11 repelling beads joined by 10 springs into a tree

Classical beads a to k move in a plane. Each of the springs ab, bc, cd, de, dj, dk, ef, eg, eh, ei has the energy r²/2, and each of the 55 pairs of beads adds 1/r, r being their distance. Springs can cross. Enclose the lowest energy E₀.

Bounds are rounded outwards (lower ones down, upper ones up), the best c down, and energies in other dimensions up. Unless stated otherwise, gaps come from the printed bounds, and shares of the gap are rounded so that they add up.

For any w > 0, 1/r ≥ m(w) − wr²/2 with m = (3/2)w^(1/3), and equality at w = 1/r³. Giving each pair a weight w leaves Σ m(w) plus a quadratic form in the positions, with the matrix Ω = L − L(w), where L is the springs' graph Laplacian and L(w) that of the weights. So Ω ⪰ 0 proves E₀ ≥ Σ m(w).

Equal weights. The degrees are 1, 2, 2, 4, 5, 1, 1, 1, 1, 1, 1, and det(λ − L) = λ(λ − 1)⁴(λ⁶ − 16λ⁵ + 92λ⁴ − 232λ³ + 250λ² − 98λ + 11). Its lowest nonzero root, 0.1873, must cover the eigenvalue 11w of L(w), so w = 0.01702 (rounded down) and E₀ ≥ 21.22.

Paths. There are 10, 18, 16, 7, 4 pairs at graph distances D = 1, 2, 3, 4, 5. Try w = c/D³. By Cauchy–Schwarz a pair's r² is at most D times the sum of r² along a shortest path, so it loads each spring there by c/D², shared equally among such paths. The loads, divided by c, are
de: 1 + 7/4 + 13/9 + 5/16 + 4/25 = 4.6669
cd: 1 + 4/4 + 8/9 + 7/16 + 4/25 = 3.4864
bc: 1 + 2/4 + 4/9 + 7/16 + 4/25 = 2.5419
ef eg eh ei: 1 + 4/4 + 3/9 + 1/16 + 1/25 = 2.4358
dj dk: 1 + 3/4 + 5/9 + 1/16 = 2.3681
ab: 1 + 1/4 + 1/9 + 3/16 + 4/25 = 1.7086
Loads up to 1 keep Ω ⪰ 0, so c ≈ 0.2143. The unrounded c gives m ≈ 0.8976, 0.4488, 0.2992, 0.2244, 0.1795 and E₀ ≥ 24.13. Testing Ω directly allows c = 0.3352, for 28.01.

Free weights. E is convex in the Gram matrix of the beads, so its minimum in 10 dimensions is easy to find, and its unrounded distances give the best w, here rounded down.
pairs | D | r | w | m | r in 2D
ab | 1 | 1.162 | 0.636 | 1.2900 | 1.16
bc | 1 | 1.381 | 0.379 | 1.0855 | 1.39
cd | 1 | 1.670 | 0.214 | 0.8972 | 1.73
de | 1 | 2.031 | 0.119 | 0.7378 | 2.15
dj dk | 1 | 1.288 | 0.468 | 1.1646 | 1.23
ef eg eh ei | 1 | 1.361 | 0.396 | 1.1015 | 1.28–1.44
ac | 2 | 2.543 | 0.0608 | 0.5898 | 2.55
bd | 2 | 3.050 | 0.0352 | 0.4916 | 3.12
ce | 2 | 3.484 | 0.0236 | 0.4303 | 3.89
cj ck | 2 | 2.185 | 0.0958 | 0.6864 | 1.90
df dg dh di | 2 | 2.890 | 0.0414 | 0.5189 | 2.44–3.47
ej ek | 2 | 2.757 | 0.0477 | 0.5440 | 2.70
fg fh fi gh gi hi | 2 | 2.009 | 0.123 | 0.7460 | 1.44–2.56
jk | 2 | 1.977 | 0.129 | 0.7579 | 2.41
ad | 3 | 4.211 | 0.0133 | 0.3554 | 4.28
be | 3 | 4.812 | 0.00897 | 0.3117 | 5.27
bj bk | 3 | 3.381 | 0.0258 | 0.4432 | 3.10
cf cg ch ci | 3 | 4.227 | 0.0132 | 0.3545 | 4.02–5.18
fj fk gj gk hj hk ij ik | 3 | 3.513 | 0.023 | 0.4266 | 2.34–4.14
ae | 4 | 5.952 | 0.00474 | 0.2520 | 6.43
aj ak | 4 | 4.468 | 0.0112 | 0.3356 | 4.19
bf bg bh bi | 4 | 5.495 | 0.00602 | 0.2729 | 5.35–6.56
af ag ah ai | 5 | 6.601 | 0.00347 | 0.2271 | 6.48–7.71
Ω has the diagonal 0.249, 0.865, 1.078, 2.517, 3.164, 0.125, 0.125, 0.125, 0.125, 0.131, 0.131, and exact elimination finds only the positive pivots 0.249, 0.333, 0.213, 0.190, 0.384, 0.001, 0.001, 0.001, 0.0007, 0.0008. So E₀ ≥ 31.33. Weights of 14 digits (0.01 s) give 31.35, and with the best of 150 descents in 2D,
31.35 ≤ E₀ ≤ 32.07.

Relative to the upper bound, the gap is 34% with equal weights, 25% with paths, 13% with the best c and 2.2% with free weights. The relaxed optimum spans 6 dimensions (numerically), with Σx² = 54.1, 5.10, 2.02, 2.02, 2.02, 1.96 along its principal axes. The trial has Σx² = 66.4, 7.22. Of the gap, from unrounded values, 0.4% is the quadratic form Ω, and the tangents lose 99.6%, led by the rows of fg (45.9%), fj (21.6%) and df (9.2%). The best energies found in 1D (38.51) and in 3D (31.52) obey the same bound.